Weighted Anderson clusters for the spin-3/2 Heisenberg ladder with unequal diagonals

Each cell n ∈ ℤ has spins aₙ and bₙ of length 3/2 (ħ = 1), and

H = Σₙ [aₙ·aₙ₊₁ + bₙ·bₙ₊₁ + 1.5 aₙ·bₙ − aₙ·bₙ₊₁ + 0.5 bₙ·aₙ₊₁].

Bound the ground-state energy per cell, e, by sharing each coupling among its copies in a finite cluster, equally and then optimally.

Gaps come from the printed, rounded bounds.

If the translates of K add up to H, then e is at least K's lowest level. All bounds are verified and rounded outwards. On the consecutive sites a₁, b₁, a₂, b₂ (written a₁…b₂), equal shares give

K = a₁·a₂ + b₁·b₂ + (3/4) (a₁·b₁ + a₂·b₂) − a₁·b₂ + (1/2) b₁·a₂.

For total spin 0, with a₁ + b₁ of length 0, 1, 2 or 3, the matrix is [[−45/8, −25√3/8, 0, 0], [−25√3/8, −39/8, −√15, 0], [0, −√15, −27/8, −3√35/8], [0, 0, −3√35/8, −9/8]]. The lowest sectors of K begin at −11.6543 for total spin 0 (4 multiplets), −10.776 for 1 (9), −9.020 for 2 (11) and −6.388 for 3 (10). The lowest is a root of 16λ⁴ + 240λ³ + 468λ² − 1944λ − 1485. So e ≥ −11.655.

On a₁…a₃, equal shares give

K = (1/2) (a₁·a₂ + a₂·a₃) + b₁·b₂ + (3/4) (a₁·b₁ + a₂·b₂) − a₁·b₂ + (1/4) (b₁·a₂ + b₂·a₃).

The lowest sectors of K begin at −10.805 for total spin ½ (20 multiplets), −11.185 for 3/2 (34), −9.943 for 5/2 (36) and −8.064 for 7/2 (30). So e ≥ −11.185.

The lowest multiplet has ⟨a₁·a₂⟩ = −2.67 and ⟨a₂·a₃⟩ = −2.50; ⟨a₁·b₁⟩ = −2.95 and ⟨a₂·b₂⟩ = −2.69; ⟨b₁·a₂⟩ = 2.03 and ⟨b₂·a₃⟩ = 1.65. To first order, moving part of a positive coupling to a copy with a higher mean raises the level, though the joint optimum need not follow this for every copy. Optimizing and rounding gives

K = 0.6 a₁·a₂ + 0.4 a₂·a₃ + b₁·b₂ + 0.2 a₁·b₁ + 1.3 a₂·b₂ − a₁·b₂ + 0.9 b₁·a₂ − 0.4 b₂·a₃.

The lowest sectors of K begin at −9.405 for total spin ½, −10.9425 for 3/2, −10.892 for 5/2 and −10.272 for 7/2. So e ≥ −10.943. This cluster's −10.936 in the table below uses the shares before rounding.

Matrix-product states of bond dimension χ give e ≤ −9.719 (χ = 2), −10.145 (χ = 4), −10.296 (χ = 8), −10.350 (χ = 16), −10.364 (χ = 32) and −10.367 (χ = 48). For 6 of the 7 clusters tried, picked by their results, the table has the lower bound with equal shares, that level's total spin, and the bound with optimized shares. A gap is the distance to −10.367 as a fraction of |e| ≈ 10.367.

cluster | spins | states | equal shares | total spin | gap | optimized | gap | time
a₁…b₂ | 4 | 256 | −11.655 | 0 | 12% | −11.655 | 12% | 0.01 s
a₁…a₃ | 5 | 1024 | −11.185 | 3/2 | 7.9% | −10.936 | 5.5% | 0.09 s
a₁…b₃ | 6 | 4096 | −11.028 | 0 | 6.4% | −10.788 | 4.1% | 0.4 s
b₁…a₄ | 6 | 4096 | −10.737 | 3 | 3.6% | −10.708 | 3.3% | 0.1 s
a₁…a₄ | 7 | 16384 | −10.806 | 3/2 | 4.2% | −10.673 | 3.0% | 0.7 s
b₁…b₄ | 7 | 16384 | −10.806 | 3/2 | 4.2% | −10.673 | 3.0% | 0.6 s

So −10.673 ≤ e ≤ −10.367. The lower bound comes from the row b₁…b₄, whose shares are listed below. On b₁…a₄ optimizing gains 0.029. With the rest kept equal, reweighting aₙ·aₙ₊₁ and bₙ·bₙ₊₁ alone recovers 0.3% of the unrounded gain; aₙ·bₙ alone, under 0.1%; bₙ·aₙ₊₁ alone, 19% (separate gains need not add up).

On b₁…b₄, the rounded shares below, listed from left to right, prove e ≥ −10.673. At the optimum, some state of the lowest level gives all copies of a term one mean. The means are uncertified.

term | copies' means at equal shares | new shares | common mean at the optimum | trial state
aₙ·aₙ₊₁ | −2.67, −2.77 | 0.64, 0.36 | −2.617 | −2.479
bₙ·bₙ₊₁ | −2.56, −2.53, −2.60 | 0.3, 0.59, 0.11 | −2.617 | −2.479
aₙ·bₙ | −2.78, −2.67, −3.08 | 0.56, 0.88, 0.06 | −2.826 | −2.822
aₙ·bₙ₊₁ | 2.23, 2.22 | 0.27, −1.27 | 2.228 | 2.173
bₙ·aₙ₊₁ | 1.79, 1.91, 2.12 | 0.03, 0.33, 0.14 | 2.059 | 1.996

With coupling J on bₙ·aₙ₊₁, the cluster a₁…a₃ has these rounded best shares. The upper bounds use χ ≤ 16.

J | equal-share bound | shares of aₙ·aₙ₊₁ | aₙ·bₙ | bₙ·aₙ₊₁ | e ≥ | e ≤
0.25 | −11.664 | 0.6, 0.4 | 0.25, 1.25 | 0.95, −0.7 | −11.468 | −10.861
0.75 | −10.757 | 0.5, 0.5 | 0.2, 1.3 | 0.9, −0.15 | −10.435 | −9.857
1 | −10.648 | 0.5, 0.5 | 0.15, 1.35 | 0.85, 0.15 | −10.003 | −9.395
1.5 | −10.919 | 0.4, 0.6 | 0.1, 1.4 | 1.1, 0.4 | −9.947 | −9.095